Slowest relaxation of a stirred mixture of 4 species

N particles react by
2A ⇌ A + C, k = 6 forward, 4 back
A + B ⇌ B + C, k = 3 forward, 2 back
A + C ⇌ 2B, k = 4 forward, 6 back
A + D ⇌ 2D, k = 2 forward, 2 back
2B ⇌ C + D, k = 6 forward, 4 back
B + D ⇌ C + D, k = 3 forward, 2 back
B + D ⇌ 2D, k = 1 forward, 1 back
at rates k·nn′/N, or k·n(n − 1)/N for like reactants. Bound the master equation's least nonzero decay rate Δ, over all compositions, as N → ∞.

All bounds are rounded outwards (lower ones down, upper ones up). The percentage width comes from the printed bounds.

Write dp/dt = −Hp/N. Detailed balance holds at A:B:C:D = 2:2:3:2, so H is similar to a sum of positive terms hᵢⱼ, one for each pair of particles. Two particles: H = [[12,−4,0,0,0,0,0], [−12,8,0,−12,0,0,0], [0,0,2,0,0,0,−4], [0,−4,0,24,0,−4,0], [0,0,0,0,4,−2,−2], [0,0,0,−12,−3,6,0], [0,0,−2,0,−1,0,6]] on AA,AC,AD,BB,BD,CD,DD; H = [[3,−2], [−3,2]] on AB,BC; and H = 0 on any other pair. So a pair term has norm at most 28.803.

Upper bounds. The fractions obey a′ = −6a² − 3ab − 2ad + 6b² + 2bc + 2d², b′ = 8ac − 24b² − 4bd + 10cd + d², c′ = 6a² + 3ab − 8ac + 12b² − 2bc + 3bd − 6cd, d′ = 2ad + 6b² + bd − 4cd − 3d². Near an equilibrium, linear observables are eigenfunctions up to an error of order 1/√N, so each nonzero eigenvalue x of the linearized dynamics is at least Δ. Among the species present, its matrix is minus the Jacobian. For absent species it is instead minus the rate matrix of one such particle in that background, which counts as lost when a reaction leaves two of them. For example, by composition A:B:C:D,
0:0:1:0 has [[8,0,0,0], [0,2,0,0], [0,0,0,0], [0,0,0,6]], x(x − 2)(x − 6)(x − 8) = 0, so Δ ≤ 2.
2:2:3:2 has [[34,−24,−4,−4], [−24,104,−36,−26], [−6,−54,32,12], [−4,−26,8,18]]/9, x(81x³ − 1692x² + 7680x − 7880) = 0, so Δ ≤ 1.467.

Lower bounds. H² sums products of pair terms that coincide (≥ 0), share one particle (T) or are disjoint (R ≥ 0). If T + tR ≥ κH for n particles and some fixed t, averaging over the n-subsets of N particles gives T + tR(n − 3)/(N − 3) ≥ κH(N − 2)/(n − 2). For large N the left side is at most H², so Δ ≥ κ/(n − 2).

Lower bounds on Δ as n grows. Knabe's version uses only the n-particle gap ε and the pair term's norm, and the other columns are κ/(n − 2):
n | largest matrix | gap ε of H ≥ | Knabe (ε − 28.803)/(n − 2) | t = 0 | t = 1 | t = 100 | seconds
3 | 19 | 0.874 | none | fails (≈ −4.5) | fails (≈ −4.5) | fails (≈ −4.5) | 0.02
4 | 34 | 2.211 | none | fails (≈ −2.2) | fails (≈ −1.6) | fails (≈ −0.11) | 0.03
5 | 55 | 3.881 | none | fails (≈ −1.3) | fails (≈ −0.69) | 1.04 | 0.04
7 | 119 | 7.209 | none | fails (≈ −0.54) | 0.0440 | 1.374 | 0.09
10 | 285 | 11.64 | none | fails (≈ −0.090) | 0.543 | 1.444 | 0.4

So 1.444 ≤ Δ ≤ 1.467, a width of 1.6% of the upper bound. A worst state (uncertified) at n = 10, t = 100 has mean composition 20:20:34:26%, against 22:22:33:22% (100% in all before rounding) for the best equilibrium above.